LiF¹⁰⁺ at a bond length of 0.16: a lower bound from the local energy of a Jastrow function, built term by term from a shortlist

Two electrons move around these fixed nuclei, with positions (x, y, z) in bohr:
  1: charge 9 at (0, 0, −0.006)
  2: charge 3 at (0, 0, 0.154)
E is the ground-state energy. In atomic units, without the constant repulsion between the nuclei, H = −∇²/2 + V, where ∇ acts on the coordinates of both electrons, u is the distance between them, and V is 1/u plus the sum over electrons and nuclei of −(charge)/(distance). Write Δ for ∇².
A variational calculation with many Gaussians gives −109.847, a little above E (computed). The task is to prove a lower bound without a basis set.

Terms that are alike share a coefficient, and are written as sums:
  Σ is over all the nuclei
  Σ_A is over nucleus 1
  Σ_B is over nucleus 2
  Σ_K is over the pair (1, 2), 0.16 apart
Inside a sum, a is an electron's distance from the first nucleus and b from the second. So |∇a| = 1 and Δa = 2/a, and c = ∇a·∇b is the cosine of the angle between the directions to the two nuclei. Also r² = x² + y² + z². A term for one electron stands for its sum over both.
Terms for both electrons depend on u and, inside a sum, on the electrons' distances a₁ and a₂ from the nucleus, on Hylleraas's coordinates s = a₁ + a₂ and t = a₁ − a₂, and on the scalar product h of their positions measured from it. In those terms p = a₁a₂, and c is instead h/p, the cosine of the angle between the electrons. Then
  |∇s|² = 2, |∇t|² = 2, |∇u|² = 2, |∇h|² = (s² + t²)/2, ∇s·∇t = 0, ∇s·∇u = s(1 − c)/u, ∇s·∇h = sc, ∇t·∇u = t(1 + c)/u, ∇t·∇h = −tc, ∇u·∇h = −u, Δs = 2s/p, Δt = −2t/p, Δu = 4/u, Δh = 0.

The local energy of φ = exp(−S) is
  W = Hφ/φ = V + ΔS/2 − |∇S|²/2.
For any state ψ, integration by parts gives ⟨ψ|H − W|ψ⟩ = ∫|∇ψ − ψ∇φ/φ|²/2 ≥ 0, so E ≥ inf W (Barta's inequality). Here S must be finite inside the region. It may have cusps, but no kink across a surface, which would add a delta function to W. W is concave in the coefficients of S, so optimizing them is a convex problem with one constraint for each configuration, and only a few constraints are active. Adding a multiple of f to S changes W at the rate Δf/2 − ∇S·∇f. It can raise the best bound by at most its coefficient times the sum of these rates, weighted by the active constraints' Lagrange multipliers. Limits are for ε → 0⁺. Where W diverges, the constraint is that its leading coefficient is not negative, and the rates are those of that coefficient. The rates use the printed coefficients. Multipliers and optimized values are only computed. The multipliers add up to 1, apart from those where W diverges, and negligible ones are left out. “Proved” means that W ≥ the bound was verified for all configurations by interval arithmetic on boxes, with 1/r as a coordinate far away, and with each pole bounded through its coefficient. In six dimensions that is costly, so only the last S is proved. To keep it affordable, the optimization holds the coefficient of each pole at a nucleus above 0.108, and that of 1/u above 0.15. The proved bound is rounded down, and the gaps and the final percentage come from the printed energies.

Start with S = α Σ_A(a) + β Σ_B(a), a product of orbitals on all the nuclei. W's poles at the nuclei must not be negative, so α ≥ 9 and β ≥ 3. But far away all the ∇a are parallel, so |∇S|² tends to at least 288, and the best bound is only −144. S needs each cusp only near its own nucleus.

The first new term comes from a scan of logarithms and reciprocals of sums over the nuclei, with constants sized from the charges and the variational calculation. Every candidate in turn is added, with all the coefficients roughly optimized, and one is picked by how much of the gap to the computed E it closes, with a penalty for its length. The other candidates shown are sampled afterwards, favouring those that gain, but leaving out any that beat it or nearly tie.

Round 1. About 60 candidates are tried for a term γf, including these:
  f = ln(1.5 Σ_A(exp(−10a)) + Σ_B(exp(−10a))).
  f = ln(5 Σ_A(exp(−5a)) + Σ_B(exp(−5a))).
  f = ln(Σ(exp(−8a))), for which, with m for the sum, ∇m = Σ((−8 exp(−8a))∇a), Δm = Σ((64 − 16/a) exp(−8a)) and Δf = Δm/m − |∇m|²/m².
  f = ln(Σ(exp(−10a))), for which, with m for the sum, ∇m = Σ((−10 exp(−10a))∇a), Δm = Σ((100 − 20/a) exp(−10a)) and Δf = Δm/m − |∇m|²/m².
With all the coefficients optimized again:
  f | best γ | bound
  ln(1.5 Σ_A(exp(−10a)) + Σ_B(exp(−10a))) | −0.31 | −115
  ln(5 Σ_A(exp(−5a)) + Σ_B(exp(−5a))) | −1.8 | −114
  ln(Σ(exp(−8a))) | −0.45 | −115
  ln(Σ(exp(−10a))) | −0.30 | −115
Keep ln(5 Σ_A(exp(−5a)) + Σ_B(exp(−5a))), so that S = α Σ_A(a) + β Σ_B(a) + γ ln(5 Σ_A(exp(−5a)) + Σ_B(exp(−5a))).
Refined further, the optimum has γ ≈ −1.83, β ≈ 0.319 and α ≈ 0.727, and before rounding gives inf W ≈ −113.8 (computed), which leaves a gap of 4.0 to the computed E.
At the optimum, the active constraints are:
  (1) electron 1 at (0.14, 0, 0.07), 0.16 from nuclei 1 and 2; electron 2 at (−0.14, 0, 0.07), 0.16 from nuclei 1 and 2; u ≈ 0.28: multiplier 0.89
  (2) electron 1 at (0.04, 0, −0.06), 0.067 from nucleus 1; electron 2 at (−0.07, 0, 0.21), 0.090 from nucleus 2; u ≈ 0.29: multiplier 0.11
  (3) electron 1 at (ε, 0, −0.006), on nucleus 1; electron 2 at (0, 0, 0.25), 0.096 from nucleus 2; u ≈ 0.26: εW → α − 4.59γ − 9 (to three digits), multiplier 5.5

Later terms often gain nothing until others are there, so a larger search, which is not shown, first makes a shortlist. From about 230 simple terms, sized in the same way, it adds many to S, picking each to reduce the mean square of W's shortfall below a goal near the computed E. It then drops the least useful of them until 10 are left, and repeats the adding and dropping twice more.
The later rounds go back to the S of round 1, and only decide in what order to add these terms, and when to stop. Each optimizes roughly with every unused one, then fully with the three that look best, and keeps the best of those. Their pairs are tried too, and the best pair is kept instead if it does clearly better and none of the three gains much alone. Only then are the pairs shown, without near-ties. A few other terms are drawn at random for comparison. They are never kept, and are left out if they nearly tie with the best of the three, or beat it.

Round 2. The shortlist has 10 candidates for a term δf, and these look best:
  f = u/(0.3 + u), Δf = 4/(u(0.3 + u)) − 8/(0.3 + u)² + 4u/(0.3 + u)³.
  f = Σ(u²/(0.5 + s + u)²), Δf = Σ(12/(0.5 + s + u)² − 8s(1 − c)/(0.5 + s + u)³ − 24u/(0.5 + s + u)³ − 4su²/(p(0.5 + s + u)³) + 12su(1 − c)/(0.5 + s + u)⁴ + 24u²/(0.5 + s + u)⁴).
  f = Σ(1/((0.03 + a₁²)(0.03 + a₂²))).
Others, for comparison:
  f = Σ(ln(0.5 + s + u)), Δf = Σ(4/(u(0.5 + s + u)) + 2s/(p(0.5 + s + u)) − 4/(0.5 + s + u)² − 2s(1 − c)/(u(0.5 + s + u)²)).
  f = Σ_K((a − b)²), Δf = Σ_K(12 − 4a/b − 4b/a − 4c).
  f = Σ_K((a − b)²/(a + b)²), Δf = Σ_K(4(a − b)/(a(a + b)²) − 4(a − b)/(b(a + b)²) + 4(1 − c)/(a + b)² − 4(a − b)²/(a(a + b)³) − 4(a − b)²/(b(a + b)³) + 12(1 + c)(a − b)²/(a + b)⁴).
With all the coefficients optimized again:
  f | rates at (1), (2), (3) | weighted sum | best δ | bound
  u/(0.3 + u) | −13, −14, 0 | −13 | −0.13 | −112.2
  Σ(u²/(0.5 + s + u)²) | −7.2, −9.6, −0.13 | −8.2 | −0.18 | −112.6
  Σ(1/((0.03 + a₁²)(0.03 + a₂²))) | 31000, 16000, 0 | 29000 | 0.000053 | −112.9
  Σ(ln(0.5 + s + u)) | −31, −33, 0.99 | −26 | −0.074 | −112.6
  Σ_K((a − b)²) | 2.0, −4.4, −0.32 | −0.46 | −0.50 | −113.7
  Σ_K((a − b)²/(a + b)²) | 19, 14, −25 | −120 | −0.0019 | −113.6
Keep u/(0.3 + u), so that S = α Σ_A(a) + β Σ_B(a) + γ ln(5 Σ_A(exp(−5a)) + Σ_B(exp(−5a))) + δu/(0.3 + u).
Refined further, the optimum has δ ≈ −0.128, γ ≈ −1.83, β ≈ 0.326 and α ≈ 0.725, and before rounding gives inf W ≈ −112.22 (computed), which leaves a gap of 2.4.
At the optimum, the active constraints are:
  (1) electron 1 at (−0.15, 0, 0.11), 0.16 from nucleus 2; electron 2 at (0.14, 0, 0.07), 0.16 from nuclei 1 and 2; u ≈ 0.29: multiplier 1
  (2) electron 1 at (ε, 0, −0.006), on nucleus 1; electron 2 at (0.09, 0, −0.05), 0.10 from nucleus 1; u ≈ 0.10: εW → α − 4.59γ − 9 (to three digits), multiplier 6.8
  (3) electron 1 at (0.09, 0, 0.05), 0.11 from nucleus 1; electron 2 at (0.09 + 0.3ε, −0.9ε, 0.05 − 0.3ε), 0.11 from nucleus 1; u → 0: εW → 6.7δ + 1.01 (to three digits), multiplier 1.7

Round 3. The shortlist has nine candidates for a term ηf, and these look best:
  f = Σ_B(√(0.05 + a²)), Δf = Σ_B(3/√(0.05 + a²) − a²/((0.05 + a²)√(0.05 + a²))).
  f = Σ(1/((0.03 + a₁²)(0.03 + a₂²))).
  f = z/(0.05 + r²), Δf = 8r²z/(0.05 + r²)³ − 10z/(0.05 + r²)².
Others, for comparison:
  f = Σ_B(ln(0.01 + a²)), Δf = Σ_B(6/(0.01 + a²) − 4a²/(0.01 + a²)²).
  f = Σ_B(ln(0.1 + a)), Δf = Σ_B(2/(a(0.1 + a)) − 1/(0.1 + a)²).
With all the coefficients optimized again:
  f | rates at (1), (2), (3) | weighted sum | best η | bound
  Σ_B(√(0.05 + a²)) | 2.3, 0, 0 | 2.3 | 0.15 | −111.90
  Σ(1/((0.03 + a₁²)(0.03 + a₂²))) | 30000, 0, 0 | 30000 | 0.000020 | −111.81
  z/(0.05 + r²) | −100, 0, 0 | −100 | −0.0045 | −111.95
  Σ_B(ln(0.01 + a²)) | −26, 0, 0 | −26 | −0.010 | −111.99
  Σ_B(ln(0.1 + a)) | −16, 0, 0 | −16 | −0.022 | −111.97
Keep Σ(1/((0.03 + a₁²)(0.03 + a₂²))), so that S = α Σ_A(a) + β Σ_B(a) + γ ln(5 Σ_A(exp(−5a)) + Σ_B(exp(−5a))) + δu/(0.3 + u) + η Σ(1/((0.03 + a₁²)(0.03 + a₂²))).
Refined further, the optimum has η ≈ 0.0000209, δ ≈ −0.118, γ ≈ −1.89, β ≈ 0.307 and α ≈ 0.452, and before rounding gives inf W ≈ −111.81 (computed), which leaves a gap of 2.0.
At the optimum, the active constraints are:
  (1) electron 1 at (0.07, 0, 0), 0.070 from nucleus 1; electron 2 at (0.36, 0, 0.24), 0.37 from nucleus 2; u ≈ 0.38: multiplier 0.54
  (2) electron 1 at (0.058, 0, 0.008), 0.060 from nucleus 1; electron 2 at (0.09, 0, 0.195), 0.099 from nucleus 2; u ≈ 0.19: multiplier 0.43
  (3) electron 1 at (0.09, 0, 0.02), 0.094 from nucleus 1; electron 2 at (−0.11, 0, 0.17), 0.11 from nucleus 2; u ≈ 0.25: multiplier 0.03
  (4) electron 1 at (ε, 0, −0.006), on nucleus 1; electron 2 at (0.09, 0, −0.05), 0.10 from nucleus 1; u ≈ 0.10: εW → α − 4.59γ − 9 (to three digits), multiplier 0.13

Round 4. The shortlist has eight candidates for a term ζf, and these look best:
  f = Σ_K(1/(0.05 + ab)), Δf = Σ_K(−2a/(b(0.05 + ab)²) − 2b/(a(0.05 + ab)²) − 2c/(0.05 + ab)² + 2a²/(0.05 + ab)³ + 2b²/(0.05 + ab)³ + 4abc/(0.05 + ab)³).
  f = z/(0.05 + r²).
  f = Σ_A(t²/((0.2 + s)(0.2 + u))).
Others, for comparison:
  f = ln(Σ(1/(0.2 + a)²)), for which, with m for the sum, ∇m = Σ((−2/(0.2 + a)³)∇a), Δm = Σ(6/(0.2 + a)⁴ − 4/(a(0.2 + a)³)) and Δf = Δm/m − |∇m|²/m².
  f = z/(0.01 + r²), Δf = 8r²z/(0.01 + r²)³ − 10z/(0.01 + r²)².
  f = Σ_B(t²/(0.2 + s)), Δf = Σ_B(4/(0.2 + s) − 4t²/(p(0.2 + s)) − 2st²/(p(0.2 + s)²) + 4t²/(0.2 + s)³).
With all the coefficients optimized again:
  f | rates at (1), (2), (3), (4) | weighted sum | best ζ | bound
  Σ_K(1/(0.05 + ab)) | 19, −190, 100, −64 | −77 | −0.0018 | −111.73
  z/(0.05 + r²) | 15, −90, −100, 0 | −34 | −0.0053 | −111.68
  Σ_A(t²/((0.2 + s)(0.2 + u))) | −20, −16, 4.9, −2.6 | −18 | −0.016 | −111.64
  ln(Σ(1/(0.2 + a)²)) | 18.6, −14.4, 17.6, −7.64 | 3.4 | no gain (meaning under about 1% of what is left to gain)
  z/(0.01 + r²) | 48, −200, −160, 0 | −65 | no gain
  Σ_B(t²/(0.2 + s)) | −1.4, 4.9, 4.4, 0 | 1.5 | no gain
Some pairs, as ζf + κg:
  f | g | best ζ, κ | bound
  z/(0.05 + r²) | Σ_K(1/(0.05 + ab)) | −0.0046, −0.00081 | −111.66
  Σ_A(t²/((0.2 + s)(0.2 + u))) | z/(0.05 + r²) | −0.020, −0.0016 | −111.56
  Σ_A(t²/((0.2 + s)(0.2 + u))) | Σ_K(1/(0.05 + ab)) | −0.020, −0.0010 | −111.47
Keep Σ_A(t²/((0.2 + s)(0.2 + u))) and Σ_K(1/(0.05 + ab)), so that S = α Σ_A(a) + β Σ_B(a) + γ ln(5 Σ_A(exp(−5a)) + Σ_B(exp(−5a))) + δu/(0.3 + u) + η Σ(1/((0.03 + a₁²)(0.03 + a₂²))) + ζ Σ_A(t²/((0.2 + s)(0.2 + u))) + κ Σ_K(1/(0.05 + ab)).
Refined further, the optimum has κ ≈ −0.00102, ζ ≈ −0.02, η ≈ 0.0000377, δ ≈ −0.128, γ ≈ −1.87, β ≈ 0.353 and α ≈ 0.44, and before rounding gives inf W ≈ −111.47 (computed), which leaves a gap of 1.6.
At the optimum, the active constraints are:
  (1) electron 1 at (0.076, 0, −0.033), 0.081 from nucleus 1; electron 2 at (−0.253, 0, 0.259), 0.27 from nucleus 2; u ≈ 0.44: multiplier 0.41
  (2) electron 1 at (0.075, 0, 0), 0.075 from nucleus 1; electron 2 at (−0.11, 0, 0.151), 0.11 from nucleus 2; u ≈ 0.24: multiplier 0.38
  (3) electron 1 at (0.05, 0, 0.02), 0.056 from nucleus 1; electron 2 at (0.09, 0, 0.16), 0.090 from nucleus 2; u ≈ 0.15: multiplier 0.14
  (4) electron 1 at (0.07, 0, 0), 0.070 from nucleus 1; electron 2 at (−0.07, 0, 0), 0.070 from nucleus 1; u ≈ 0.14: multiplier 0.07
  (5) electron 1 at (0.04, 0, −0.05), 0.059 from nucleus 1; electron 2 at (0.04 + 0.9ε, −0.3ε, −0.05 − 0.1ε), 0.059 from nucleus 1; u → 0: εW → 6.99δ + 1.05 (to three digits), multiplier 1.2
  (6) electron 1 at (ε, 0, −0.006), on nucleus 1; electron 2 at (0.3/ε, 0, 1/ε), far away: εW → α − 4.59γ − 64κ − 9 (to three digits), multiplier 0.18

Round 5. The shortlist has six candidates for a term νf, and these look best:
  f = Σ(t²/(0.2 + s)²), Δf = Σ(4/(0.2 + s)² − 4t²/(p(0.2 + s)²) − 4st²/(p(0.2 + s)³) + 12t²/(0.2 + s)⁴).
  f = Σ_B(√(0.05 + a²)).
  f = Σ(u²/(0.5 + s + u)²).
Others, for comparison:
  f = Σ(t²u/(0.1 + s)³), Δf = Σ(4t²(2 + c)/(u(0.1 + s)³) + 4u/(0.1 + s)³ − 4t²u/(p(0.1 + s)³) + 6st²(c − 1)/(u(0.1 + s)⁴) − 6st²u/(p(0.1 + s)⁴) + 24t²u/(0.1 + s)⁵).
  f = Σ_A(u²/(0.5 + s)), Δf = Σ_A(12/(0.5 + s) − 4s(1 − c)/(0.5 + s)² − 2su²/(p(0.5 + s)²) + 4u²/(0.5 + s)³).
With all the coefficients optimized again:
  f | rates at (1), (2), (3), (4), (5), (6) | weighted sum | best ν | bound
  Σ(t²/(0.2 + s)²) | 0.54, 11, 5.6, 24, 0, 0 | 6.9 | 0.046 | −111.25
  Σ_B(√(0.05 + a²)) | −4.4, 4.7, 8.5, 4.4, 0, 0 | 1.5 | 0.35 | −111.18
  Σ(u²/(0.5 + s + u)²) | −7.9, −6.7, 7.4, −2.8, 0, 0 | −4.9 | −0.039 | −111.36
  Σ(t²u/(0.1 + s)³) | −4.2, 9.4, 23, 23, 0, 0 | 6.7 | 0.024 | −111.42
  Σ_A(u²/(0.5 + s)) | −12, −3.6, 6.7, −0.23, 0, −1.0 | −5.5 | −0.030 | −111.42
Keep Σ_B(√(0.05 + a²)), so that S = α Σ_A(a) + β Σ_B(a) + γ ln(5 Σ_A(exp(−5a)) + Σ_B(exp(−5a))) + δu/(0.3 + u) + η Σ(1/((0.03 + a₁²)(0.03 + a₂²))) + ζ Σ_A(t²/((0.2 + s)(0.2 + u))) + κ Σ_K(1/(0.05 + ab)) + ν Σ_B(√(0.05 + a²)).
Refined further, the optimum has ν ≈ 0.354, κ ≈ −0.00214, ζ ≈ −0.0157, η ≈ 0.0000152, δ ≈ −0.128, γ ≈ −1.89, β ≈ 0.064 and α ≈ 0.292, and before rounding gives inf W ≈ −111.18 (computed), which leaves a gap of 1.3.
At the optimum, the active constraints are:
  (1) electron 1 at (0.09, 0, −0.03), 0.093 from nucleus 1; electron 2 at (−0.23, 0, 0.13), 0.23 from nucleus 2; u ≈ 0.36: multiplier 0.64
  (2) electron 1 at (0.07, 0, 0.11), 0.083 from nucleus 2; electron 2 at (−0.05, 0, −0.09), 0.098 from nucleus 1; u ≈ 0.23: multiplier 0.15
  (3) electron 1 at (0.028, 0, 0.035), 0.050 from nucleus 1; electron 2 at (0.05, 0, 0.129), 0.056 from nucleus 2; u ≈ 0.097: multiplier 0.13
  (4) electron 1 at (0.07, 0, −0.01), 0.070 from nucleus 1; electron 2 at (0.38, 0, 0.15), 0.38 from nucleus 2; u ≈ 0.35: multiplier 0.08
  (5) electron 1 at (ε, 0, −0.006), on nucleus 1; electron 2 at (0.3/ε, 0, 1/ε), far away: εW → α − 4.59γ − 64κ − 9 (to three digits), multiplier 1.8
  (6) electron 1 at (0.04, 0, −0.05), 0.059 from nucleus 1; electron 2 at (0.04 + 0.9ε, −0.3ε, −0.05 − 0.1ε), 0.059 from nucleus 1; u → 0: εW → 6.99δ + 1.05 (to three digits), multiplier 0.76

Round 6. The shortlist has five candidates for a term τf, and these look best:
  f = Σ(u²/(0.5 + s + u)²).
  f = Σ(t²/(0.2 + s)²).
  f = Σ_A(t²/(0.2 + s)³), Δf = Σ_A(4/(0.2 + s)³ − 4t²/(p(0.2 + s)³) − 6st²/(p(0.2 + s)⁴) + 24t²/(0.2 + s)⁵).
Others, for comparison:
  f = Σ_B(t²/((0.3 + s)²(0.3 + u))).
  f = Σ_A(ln(0.3 + a)), Δf = Σ_A(2/(a(0.3 + a)) − 1/(0.3 + a)²).
  f = Σ_A(u/(0.5 + s)²), Δf = Σ_A(4/(u(0.5 + s)²) − 4s(1 − c)/(u(0.5 + s)³) − 4su/(p(0.5 + s)³) + 12u/(0.5 + s)⁴).
With all the coefficients optimized again:
  f | rates at (1), (2), (3), (4), (5), (6) | weighted sum | best τ | bound
  Σ(u²/(0.5 + s + u)²) | −8.1, −6.9, 14, 3.3, 0, 0 | −4.1 | −0.049 | −111.06
  Σ(t²/(0.2 + s)²) | 6.9, −0.12, 4.2, −7.9, 0, 0 | 4.3 | 0.013 | −111.15
  Σ_A(t²/(0.2 + s)³) | 8.6, 25, −7.1, −6.0, 0, 0 | 7.9 | 0.0058 | −111.15
  Σ_B(t²/((0.3 + s)²(0.3 + u))) | 5.4, −14, 6.8, −0.72, 0, 0 | 2.2 | no gain
  Σ_A(ln(0.3 + a)) | −12.3, −5.62, 28.1, −2.30, 3.33, 0 | 0.75 | no gain
  Σ_A(u/(0.5 + s)²) | −15, −22, 39, 7.7, 0, 5.5 | −3.0 | no gain
Some pairs, as τf + ξg:
  f | g | best τ, ξ | bound
  Σ(t²/(0.2 + s)²) | Σ_A(t²/(0.2 + s)³) | 0.0098, 0.0042 | −111.13
  Σ(u²/(0.5 + s + u)²) | Σ_A(t²/(0.2 + s)³) | −0.069, 0.013 | −110.93
  Σ(u²/(0.5 + s + u)²) | Σ(t²/(0.2 + s)²) | −0.055, 0.048 | −110.98
Keep Σ(u²/(0.5 + s + u)²) and Σ_A(t²/(0.2 + s)³), so that S = α Σ_A(a) + β Σ_B(a) + γ ln(5 Σ_A(exp(−5a)) + Σ_B(exp(−5a))) + δu/(0.3 + u) + η Σ(1/((0.03 + a₁²)(0.03 + a₂²))) + ζ Σ_A(t²/((0.2 + s)(0.2 + u))) + κ Σ_K(1/(0.05 + ab)) + ν Σ_B(√(0.05 + a²)) + τ Σ(u²/(0.5 + s + u)²) + ξ Σ_A(t²/(0.2 + s)³).
Refined further, the optimum has ξ ≈ 0.0126, τ ≈ −0.0692, ν ≈ 0.38, κ ≈ −0.00237, ζ ≈ −0.0554, η ≈ 0.0000098, δ ≈ −0.128, γ ≈ −1.9, β ≈ 0.0501 and α ≈ 0.245, and before rounding gives inf W ≈ −110.93 (computed), which leaves a gap of 1.1.
At the optimum, the active constraints with the largest multipliers, apart from those where W diverges, are:
  (1) electron 1 at (0.11, 0, −0.05), 0.12 from nucleus 1; electron 2 at (−0.18, 0, 0.08), 0.19 from nucleus 2; u ≈ 0.32: multiplier 0.4
  (2) electron 1 at (0.067, 0.002, −0.057), 0.084 from nucleus 1; electron 2 at (0.261, 0, 0.145), 0.26 from nucleus 2; u ≈ 0.28: multiplier 0.29
  (3) electron 1 at (0.055, 0, 0.119), 0.065 from nucleus 2; electron 2 at (0.06, 0, 0.02), 0.065 from nucleus 1; u ≈ 0.099: multiplier 0.26
  (4) electron 1 at (0, 0, −0.09), 0.084 from nucleus 1; electron 2 at (0.1, 0, 2), 1.8 from nucleus 2; u ≈ 2.1: multiplier 0.03

Round 7. The shortlist has three candidates for a term θf:
  f = z/(0.05 + r²).
  f = Σ_K(1/(0.005 + ab)), Δf = Σ_K(−2a/(b(0.005 + ab)²) − 2b/(a(0.005 + ab)²) − 2c/(0.005 + ab)² + 2a²/(0.005 + ab)³ + 2b²/(0.005 + ab)³ + 4abc/(0.005 + ab)³).
  f = Σ(t²/(0.2 + s)²).
Others, for comparison:
  f = Σ_K(a/(0.03 + b)), Δf = Σ_K(2/(a(0.03 + b)) − 2a/(b(0.03 + b)²) − 2c/(0.03 + b)² + 2a/(0.03 + b)³).
  f = √(1/200 + r²), Δf = 3/√(1/200 + r²) − r²/((1/200 + r²)√(1/200 + r²)).
With all the coefficients optimized again:
  f | best θ | bound
  z/(0.05 + r²) | 0.0021 | −110.91
  Σ_K(1/(0.005 + ab)) | −0.000040 | −110.82
  Σ(t²/(0.2 + s)²) | 0.035 | −110.85
  Σ_K(a/(0.03 + b)) | no gain
  √(1/200 + r²) | no gain
Keep Σ_K(1/(0.005 + ab)), so that S = α Σ_A(a) + β Σ_B(a) + γ ln(5 Σ_A(exp(−5a)) + Σ_B(exp(−5a))) + δu/(0.3 + u) + η Σ(1/((0.03 + a₁²)(0.03 + a₂²))) + ζ Σ_A(t²/((0.2 + s)(0.2 + u))) + κ Σ_K(1/(0.05 + ab)) + ν Σ_B(√(0.05 + a²)) + τ Σ(u²/(0.5 + s + u)²) + ξ Σ_A(t²/(0.2 + s)³) + θ Σ_K(1/(0.005 + ab)).
Refined further, the optimum has θ ≈ −0.0000396, ξ ≈ 0.0456, τ ≈ −0.0763, ν ≈ 0.418, κ ≈ −0.00291, ζ ≈ −0.0889, η ≈ 0.0000101, δ ≈ −0.128, γ ≈ −1.92, β ≈ −0.00413 and α ≈ 0.134, and before rounding gives inf W ≈ −110.82 (computed), which leaves a gap of 0.97.
At the optimum, the active constraints with the largest multipliers, apart from those where W diverges, are:
  (1) electron 1 at (0.076, 0, 0.112), 0.087 from nucleus 2; electron 2 at (0.097, 0, −0.052), 0.11 from nucleus 1; u ≈ 0.17: multiplier 0.27
  (2) electron 1 at (0.021, 0, −0.083), 0.080 from nucleus 1; electron 2 at (0.198, 0, 0.125), 0.20 from nucleus 2; u ≈ 0.27: multiplier 0.25
  (3) electron 1 at (0.16, 0, 0.03), 0.16 from nucleus 1; electron 2 at (−0.16, 0, 0.03), 0.16 from nucleus 1; u ≈ 0.32: multiplier 0.19
  (4) electron 1 at (0.047, 0, 0.016), 0.052 from nucleus 1; electron 2 at (0.067, 0, 0.119), 0.076 from nucleus 2; u ≈ 0.10: multiplier 0.15

Round 8. The shortlist has two candidates for a term ωf:
  f = Σ(t²/(0.2 + s)²).
  f = z/(0.05 + r²).
Others, for comparison:
  f = Σ_A(t²/(0.5 + s)²), Δf = Σ_A(4/(0.5 + s)² − 4t²/(p(0.5 + s)²) − 4st²/(p(0.5 + s)³) + 12t²/(0.5 + s)⁴).
  f = Σ_K(ln(0.05 + (a − b)²)), Δf = Σ_K(4(a − b)/(a(0.05 + (a − b)²)) − 4(a − b)/(b(0.05 + (a − b)²)) + 4(1 − c)/(0.05 + (a − b)²) + 8(a − b)²(c − 1)/(0.05 + (a − b)²)²).
With all the coefficients optimized again:
  f | best ω | bound
  Σ(t²/(0.2 + s)²) | 0.041 | −110.75
  z/(0.05 + r²) | 0.0069 | −110.67
  Σ_A(t²/(0.5 + s)²) | 0.049 | −110.81
  Σ_K(ln(0.05 + (a − b)²)) | −0.022 | −110.76
Keep z/(0.05 + r²), so that S = α Σ_A(a) + β Σ_B(a) + γ ln(5 Σ_A(exp(−5a)) + Σ_B(exp(−5a))) + δu/(0.3 + u) + η Σ(1/((0.03 + a₁²)(0.03 + a₂²))) + ζ Σ_A(t²/((0.2 + s)(0.2 + u))) + κ Σ_K(1/(0.05 + ab)) + ν Σ_B(√(0.05 + a²)) + τ Σ(u²/(0.5 + s + u)²) + ξ Σ_A(t²/(0.2 + s)³) + θ Σ_K(1/(0.005 + ab)) + ωz/(0.05 + r²).
Refined further, the optimum has ω ≈ 0.00684, θ ≈ −0.000032, ξ ≈ 0.0344, τ ≈ −0.0958, ν ≈ 0.527, κ ≈ −0.00439, ζ ≈ −0.101, η ≈ 0.00000976, δ ≈ −0.128, γ ≈ −1.71, β ≈ 0.169 and α ≈ 0.915, and before rounding gives inf W ≈ −110.67 (computed), which leaves a gap of 0.82.
At the optimum, the active constraints with the largest multipliers, apart from those where W diverges, are:
  (1) electron 1 at (0.103, 0, 0.152), 0.10 from nucleus 2; electron 2 at (0.098, 0, −0.043), 0.10 from nucleus 1; u ≈ 0.20: multiplier 0.38
  (2) electron 1 at (0.17, 0, −0.01), 0.17 from nucleus 1; electron 2 at (−0.17, 0, −0.01), 0.17 from nucleus 1; u ≈ 0.34: multiplier 0.34
  (3) electron 1 at (−0.03, 0.01, −0.04), 0.046 from nucleus 1; electron 2 at (0.6/ε, 0, 0.8/ε), far away: multiplier 0.12
  (4) electron 1 at (0.019, 0, 0.017), 0.030 from nucleus 1; electron 2 at (0.04, 0, 0.103), 0.065 from nucleus 2; u ≈ 0.089: multiplier 0.11

Round 9. The shortlist has one candidate for a term σf:
  f = Σ(t²/(0.2 + s)²).
Another, for comparison:
  f = Σ_B(ln(0.03 + a)), Δf = Σ_B(2/(a(0.03 + a)) − 1/(0.03 + a)²).
With all the coefficients optimized again:
  f | best σ | bound
  Σ(t²/(0.2 + s)²) | 0.044 | −110.50
  Σ_B(ln(0.03 + a)) | −0.0086 | −110.66
Keep Σ(t²/(0.2 + s)²), so that S = α Σ_A(a) + β Σ_B(a) + γ ln(5 Σ_A(exp(−5a)) + Σ_B(exp(−5a))) + δu/(0.3 + u) + η Σ(1/((0.03 + a₁²)(0.03 + a₂²))) + ζ Σ_A(t²/((0.2 + s)(0.2 + u))) + κ Σ_K(1/(0.05 + ab)) + ν Σ_B(√(0.05 + a²)) + τ Σ(u²/(0.5 + s + u)²) + ξ Σ_A(t²/(0.2 + s)³) + θ Σ_K(1/(0.005 + ab)) + ωz/(0.05 + r²) + σ Σ(t²/(0.2 + s)²).
Refined further, the optimum has σ ≈ 0.0447, ω ≈ 0.00835, θ ≈ −0.0000301, ξ ≈ 0.0257, τ ≈ −0.099, ν ≈ 0.418, κ ≈ −0.00482, ζ ≈ −0.117, η ≈ 0.0000187, δ ≈ −0.128, γ ≈ −1.69, β ≈ 0.291 and α ≈ 0.951, and before rounding gives inf W ≈ −110.5 (computed), which leaves a gap of 0.65.

With the coefficients rounded one at a time, optimizing the rest again, and with room left for the interval arithmetic,
  S = 0.93 Σ_A(a) + 0.292 Σ_B(a) − 1.7 ln(5 Σ_A(exp(−5a)) + Σ_B(exp(−5a))) − 0.125u/(0.3 + u) + 0.00002 Σ(1/((0.03 + a₁²)(0.03 + a₂²))) − 0.116 Σ_A(t²/((0.2 + s)(0.2 + u))) − 0.0047 Σ_K(1/(0.05 + ab)) + 0.4 Σ_B(√(0.05 + a²)) − 0.1 Σ(u²/(0.5 + s + u)²) + 0.026 Σ_A(t²/(0.2 + s)³) − 0.00003 Σ_K(1/(0.005 + ab)) + 0.008z/(0.05 + r²) + 0.045 Σ(t²/(0.2 + s)²)
is proved to give E ≥ −110.57. Without the electrons' repulsion the energy would be −115.78 (computed), so the bound recovers about 88% of what the repulsion adds.